Electrons at fillings 1/6, 3/10 and 1/2 of the n = 1 Landau level, in a square quantum well

Spin-polarized electrons on the infinite plane are confined to the n = 1 Landau level, with ν particles per flux quantum. Lengths are in magnetic lengths ℓ, and energies in e²/ℓ. The heights z and z′ are averaged over the lowest subband of a well of width 1, with density ∝ sin²(πz). The pair potential is v(r) = ⟨1/√(r² + (z − z′)²)⟩, with transform v̂(k) = (2π/k)⟨exp(−k|z − z′|)⟩. The level's form factor is F = 1 − (1/2)x, with x = k². We bound ε, the least interaction energy per particle less the uniform mean field, in this projected model.

Bounds are rounded outwards: lower ones and their terms down, and upper ones (the trial states' energies) up. Gaps and percentages come from the printed numbers.

The guiding centres Rⱼ have a structure factor s = ⟨|Σⱼ exp(ik·Rⱼ)|²⟩/N ≥ 0, averaged over angles and without the mean density's peak. Write x = k² and [f] = ∫s f exp(−x/2) dx. A particle has on average aₘ = 2ν − 2(−1)ᵐ + [Lₘ] ≥ 0 partners of relative angular momentum m, with Laguerre's Lₘ(x). The statistics make aₘ = 0 for even m. With U = (1 − (1/2)x)² v̂/(4π), ε = ε₀ + [U]/2, where ε₀ = −½∫U exp(−x/2) dx = −0.39294, rounded down. Since s ≥ 0, any W ≤ U has [W] ≤ [U]. A certificate is a W whose moment the constraints bound from below. Interval arithmetic proves each inequality for all x > 0.

Those are the pair constraints. For three-fermion operators O, ⟨O†O + OO†⟩ ≥ 0 gives matrix conditions on the same unknowns. T2 is for a pair with odd m and a hole with angular momentum j about it, up to some m + j. Its diagonal is aₘ/4 + [ψ] ≥ 1, where ψ = 2(i!/(i + l)!) xˡ Lᵢ⁽ˡ⁾(x)² exp(−x/2), i = min(m, j) and l = |m − j|. T1 is for three particles, up to some total angular momentum, and starts with 3a₁ + a₃ ≥ 16 − 16/(3ν).

ν = 1/6.
W = 0.1864L₀ + 0.0788L₁ + 0.1105L₂ + 0.04L₃ + 0.0141L₄ + 0.0044L₅ = 0.4342 − 0.4982x + 0.3591x²/2 − 0.1404x³/6 + 0.0361x⁴/24 − 0.0044x⁵/120 ≤ U

x | 0.5 | 1 | 1.4 | 2 | 5.3 | 7 | 13.3
U | 0.3456 | 0.1028 | 0.0302 | 0 | 0.3880 | 0.7339 | 2.344
W | 0.2272 | 0.0936 | 0.0300 | −0.0083 | 0.3871 | 0.7138 | 2.323

So [W] = 0.3756 − 0.8684ν + 0.0788a₁ + 0.04a₃ + 0.0044a₅, and ε ≥ −0.39294 + 0.11543 = −0.27751.

ν = 3/10. Use T2 for m = 1 and j = 2, with ψ = x(2 − x)² exp(−x/2). The optimum with pair constraints alone violates it, with a₁/4 + [ψ] = 0.909.
W = 0.0599L₀ + 0.007025L₁ + 0.0511L₂ + 0.0055L₃ + 0.0281ψ = 0.123525 − 0.125725x + 0.0676x²/2 − 0.0055x³/6 + 0.0281ψ ≤ U

x | 0.5 | 1 | 2 | 4 | 6.9 | 11.7 | 15
U | 0.3456 | 0.1028 | 0 | 0.1724 | 0.7120 | 1.902 | 2.830
W | 0.0936 | 0.0477 | −0.0001 | 0.1636 | 0.7119 | 1.900 | 2.788

So [W] = 0.22505 − 0.24705ν + 0.0055a₃ + 0.0281(a₁/4 + [ψ] − 1), and ε ≥ −0.39294 + 0.07546 = −0.31748.

ν = 1/2. Use T2 for m = 1 and j = 2, with ψ = x(2 − x)² exp(−x/2). The optimum with pair constraints alone violates it, with a₁/4 + [ψ] = 0.700.
W = 0.0777L₀ + 0.02555L₁ + 0.055L₂ + 0.0058L₃ + 0.0374ψ = 0.16405 − 0.15295x + 0.0724x²/2 − 0.0058x³/6 + 0.0374ψ ≤ U

x | 0.5 | 1 | 1.6 | 4 | 7.2 | 12.5
U | 0.3456 | 0.1028 | 0.0124 | 0.1724 | 0.7781 | 2.121
W | 0.1293 | 0.0690 | 0.0123 | 0.1506 | 0.7776 | 2.120

So [W] = 0.10485 + 0.0004a₃ + 0.0374(a₁/4 + [ψ] − 1) + 0.0054(3a₁ + a₃ − 16/3), and ε ≥ −0.39294 + 0.05242 = −0.34052.

Upper bounds come from Hartree–Fock states. Uniform occupation gives νε₀, and each density wave adds its direct energy less its exchange.

State | ν = 1/6 | ν = 3/10 | ν = 1/2
uniform occupation | −0.0654 | −0.1178 | −0.1964
stripes | −0.2217 (period 5.7) | −0.2672 (period 5.1) | −0.3082 (period 5.1)
triangular Wigner crystal | −0.2583 | −0.2852 | −0.3044
triangular crystal of 2-particle bubbles | −0.1932 | −0.2735 | −0.3125
triangular crystal of 3-particle bubbles | – | −0.2351 | −0.3076

Optimized lower bounds follow, first from the pair constraints up to a given m, and last with one group of them left out.

Constraints | ν = 1/6 | ν = 3/10 | ν = 1/2 | Time
s ≥ 0 alone | −0.3930 | −0.3930 | −0.3930 | –
m ≤ 1 | −0.3930 | −0.3930 | −0.3930 | 0.04 s
m ≤ 3 | −0.2938 | −0.3206 | −0.3471 | 0.05 s
m ≤ 5 | −0.2771 | −0.3195 | −0.3471 | 0.06 s
m ≤ 7 | −0.2729 | −0.3186 | −0.3471 | 0.07 s
m ≤ 11 | −0.2721 | −0.3183 | −0.3467 | 0.08 s
m ≤ 15 | −0.2720 | −0.3180 | −0.3463 | 0.1 s
m ≤ 19 | −0.2719 | −0.3180 | −0.3463 | 0.1 s
pairs and T1 to 15 | −0.2719 | −0.3180 | −0.3369 | 0.2 s
pairs and T2 to 4 | −0.2719 | −0.3171 | −0.3404 | 0.1 s
pairs and T2 to 10 | −0.2718 | −0.3112 | −0.3349 | 0.3 s
pairs and T1 to 15 and T2 to 16 | −0.2715 | −0.3078 | −0.3325 | 1.2 s
m ≤ 19 without the statistics' zeros | −0.2720 | −0.3187 | −0.3470 | –
m ≤ 19 without aₘ ≥ 0 | −0.3164 | −0.3286 | −0.3470 | –

With gaps relative to the best trial state's gain over uniform occupation:
At ν = 1/6, −0.2715 ≤ ε ≤ −0.2583 (6.8%); T1 and T2 close 2.9% of the gap that pairs leave.
At ν = 3/10, −0.3078 ≤ ε ≤ −0.2852 (14%); T1 and T2 close 31% of the gap that pairs leave.
At ν = 1/2, −0.3325 ≤ ε ≤ −0.3125 (17%); T1 and T2 close 41% of the gap that pairs leave.

The first amplitudes at the relaxations' optima are uncertified, and 0 means under 0.0005.

m | 1 | 3 | 5 | 7
pseudopotential Vₘ | 0.409 | 0.311 | 0.231 | 0.193
ν = 1/6: aₘ with pair constraints | 0 | 0 | 0 | 0
with T1 and T2 | 0 | 0 | 0 | 0
in the best trial state | 0.002 | 0.05 | 0.29 | 0.81
ν = 3/10: aₘ with pair constraints | 0 | 0 | 3.73 | 2.56
with T1 and T2 | 0.35 | 0 | 2.72 | 1.31
in the best trial state | 0.17 | 1.04 | 1.92 | 1.68
ν = 1/2: aₘ with pair constraints | 1.49 | 0 | 5.08 | 1.71
with T1 and T2 | 1.50 | 0.91 | 3.16 | 2.16
in the best trial state | 1.46 | 1.64 | 2.28 | 2.47